Local energies for the Bose–Hubbard model on a graph of five sites and seven bonds

The bonds ⟨ij⟩ are 1–2, 1–3, 1–4, 2–3, 2–4, 3–4, 4–5. N bosons have H = −Σ t(bᵢ†bⱼ + bⱼ†bᵢ) + Σ U nᵢ(nᵢ − 1)/2. Enclose the lowest eigenvalue E₀ for
  (a) N = 3; t = 1; U = 6
  (b) N = 3; t = 1; U = 20

Bounds are rounded outwards (lower ones down, upper ones up). Percentages come from the rounded numbers as printed.

(a) Use the symmetric wavefunction ψ of the N positions, labelled by the sites' occupations. A hop from a site with n bosons then carries a factor n. No off-diagonal element is positive, so by Perron–Frobenius some ground state is nonnegative and has every symmetry. Up to the site permutations (1 2 3) and (1 2), the amplitudes (with their weights) are ψ₁ on 30000 (3), ψ₂ on 21000 (18), ψ₃ on 20010 (9), ψ₄ on 20001 (9), ψ₅ on 11100 (6), ψ₆ on 11010 (18), ψ₇ on 11001 (18), ψ₈ on 10020 (9), ψ₉ on 10011 (18), ψ₁₀ on 10002 (9), ψ₁₁ on 00030 (1), ψ₁₂ on 00021 (3), ψ₁₃ on 00012 (3), ψ₁₄ on 00003 (1). The weight w counts the configurations that share an amplitude, times N!/Π nᵢ!. H is symmetric for the squared norm Σ wψ², and ⟨H⟩ = Σ wψ(Hψ)/Σ wψ². On the amplitudes, H acts as
  (Hψ)₁ = 18ψ₁ − 6ψ₂ − 3ψ₃
  (Hψ)₂ = −ψ₁ + 3ψ₂ − ψ₃ − 2ψ₅ − 2ψ₆
  (Hψ)₃ = −ψ₁ − 2ψ₂ + 6ψ₃ − ψ₄ − 4ψ₆ − 2ψ₈
  (Hψ)₄ = −ψ₃ + 6ψ₄ − 4ψ₇ − 2ψ₉
  (Hψ)₅ = −6ψ₂ − 3ψ₆
  (Hψ)₆ = −2ψ₂ − 2ψ₃ − ψ₅ − 2ψ₆ − ψ₇ − 2ψ₈
  (Hψ)₇ = −2ψ₄ − ψ₆ − 2ψ₇ − 2ψ₉
  (Hψ)₈ = −2ψ₃ − 4ψ₆ + 4ψ₈ − 2ψ₉ − ψ₁₁
  (Hψ)₉ = −ψ₄ − 2ψ₇ − ψ₈ − 2ψ₉ − ψ₁₀ − ψ₁₂
  (Hψ)₁₀ = −2ψ₉ + 4ψ₁₀ − ψ₁₃
  (Hψ)₁₁ = −9ψ₈ + 18ψ₁₁ − 3ψ₁₂
  (Hψ)₁₂ = −6ψ₉ − ψ₁₁ + 6ψ₁₂ − 2ψ₁₃
  (Hψ)₁₃ = −3ψ₁₀ − 2ψ₁₂ + 6ψ₁₃ − ψ₁₄
  (Hψ)₁₄ = −3ψ₁₃ + 18ψ₁₄
The row sums are 9, −3, −4, −1, −9, −10, −7, −5, −8, 1, 6, −3, 0, 15, so E₀ ≥ −10 (Gershgorin).

For any positive ψ, the lowest level is a weighted average of the entry-by-entry ratios Hψ/ψ, as the overlap of ψ with that nonnegative ground state shows. So the least ratio is a lower bound (Barta), while ⟨H⟩ is an upper bound. ψ = (2, 3, 4, 3, 5, 6, 4, 4, 4, 1, 2, 3, 1, 1) gives Hψ = (6, −19, −19, −10, −36, −43, −28, −26, −27, −5, −9, −10, −4, 15), with ratios of about 3, −6.33, −4.75, −3.33, −7.2, −7.17, −7, −6.5, −6.75, −5, −4.5, −3.33, −4, 15. The least gives E₀ ≥ −36/5 = −7.2, and ⟨H⟩ = (36 − 1026 − 684 − 270 − 1080 − 4644 − 2016 − 936 − 1944 − 45 − 18 − 90 − 12 + 15)/(12 + 162 + 144 + 81 + 150 + 648 + 288 + 144 + 288 + 9 + 4 + 27 + 3 + 1) ≤ −6.4834.

ψ = (3, 7, 8, 5, 13, 15, 9, 10, 9, 2, 5, 5, 2, 1) gives Hψ = (−12, −46, −54, −32, −87, −102, −61, −59, −58, −12, −15, −33, −5, 12), with ratios of about −4, −6.57, −6.75, −6.4, −6.69, −6.8, −6.78, −5.9, −6.44, −6, −3, −6.6, −2.5, 12. The least gives E₀ ≥ −34/5 = −6.8, and ⟨H⟩ = (−108 − 5796 − 3888 − 1440 − 6786 − 27540 − 9882 − 5310 − 9396 − 216 − 75 − 495 − 30 + 12)/(27 + 882 + 576 + 225 + 1014 + 4050 + 1458 + 900 + 1458 + 36 + 25 + 75 + 12 + 1) ≤ −6.6067.

Hence −6.8 ≤ E₀ ≤ −6.6067, a gap of 2.9% of the trial energy's depth below the best unsymmetrized configuration (at 0). Numerically (uncertified) E₀ ≈ −6.6220, so the lower bound has 92% of the slack.

(b) Now
  (Hψ)₁ = 60ψ₁ − 6ψ₂ − 3ψ₃
  (Hψ)₂ = −ψ₁ + 17ψ₂ − ψ₃ − 2ψ₅ − 2ψ₆
  (Hψ)₃ = −ψ₁ − 2ψ₂ + 20ψ₃ − ψ₄ − 4ψ₆ − 2ψ₈
  (Hψ)₄ = −ψ₃ + 20ψ₄ − 4ψ₇ − 2ψ₉
  (Hψ)₅ = −6ψ₂ − 3ψ₆
  (Hψ)₆ = −2ψ₂ − 2ψ₃ − ψ₅ − 2ψ₆ − ψ₇ − 2ψ₈
  (Hψ)₇ = −2ψ₄ − ψ₆ − 2ψ₇ − 2ψ₉
  (Hψ)₈ = −2ψ₃ − 4ψ₆ + 18ψ₈ − 2ψ₉ − ψ₁₁
  (Hψ)₉ = −ψ₄ − 2ψ₇ − ψ₈ − 2ψ₉ − ψ₁₀ − ψ₁₂
  (Hψ)₁₀ = −2ψ₉ + 18ψ₁₀ − ψ₁₃
  (Hψ)₁₁ = −9ψ₈ + 60ψ₁₁ − 3ψ₁₂
  (Hψ)₁₂ = −6ψ₉ − ψ₁₁ + 20ψ₁₂ − 2ψ₁₃
  (Hψ)₁₃ = −3ψ₁₀ − 2ψ₁₂ + 20ψ₁₃ − ψ₁₄
  (Hψ)₁₄ = −3ψ₁₃ + 60ψ₁₄
The row sums are 51, 11, 10, 13, −9, −10, −7, 9, −8, 15, 48, 11, 14, 57, so E₀ ≥ −10.

ψ = (1, 1, 2, 2, 4, 5, 5, 2, 5, 1, 1, 2, 1, 1) gives Hψ = (48, −4, 11, 8, −21, −29, −29, 1, −27, 7, 36, 7, 12, 57), with ratios 48, −4, 5.5, 4, −5.25, −5.8, −5.8, 0.5, −5.4, 7, 36, 3.5, 12, 57. The least gives E₀ ≥ −29/5 = −5.8, and ⟨H⟩ = (144 − 72 + 198 + 144 − 504 − 2610 − 2610 + 18 − 2430 + 63 + 36 + 42 + 36 + 57)/(3 + 18 + 36 + 36 + 96 + 450 + 450 + 36 + 450 + 9 + 1 + 12 + 3 + 1) = −7488/1601 ≤ −4.6770.

ψ = (1, 4, 5, 5, 16, 20, 20, 6, 18, 2, 2, 5, 1, 1) gives Hψ = (21, −10, −6, −21, −84, −106, −106, −20, −94, −1, 51, −12, 3, 57), with ratios of about 21, −2.5, −1.2, −4.2, −5.25, −5.3, −5.3, −3.33, −5.22, −0.5, 25.5, −2.4, 3, 57. The least gives E₀ ≥ −53/10 = −5.3, and ⟨H⟩ = (63 − 720 − 270 − 945 − 8064 − 38160 − 38160 − 1080 − 30456 − 18 + 102 − 180 + 9 + 57)/(3 + 288 + 225 + 225 + 1536 + 7200 + 7200 + 324 + 5832 + 36 + 4 + 75 + 3 + 1) ≤ −5.1334.

Hence −5.3 ≤ E₀ ≤ −5.1334, a gap of 3.2% of the trial energy's depth below the best unsymmetrized configuration (at 0). Numerically E₀ ≈ −5.1607, so the lower bound has 84% of the slack.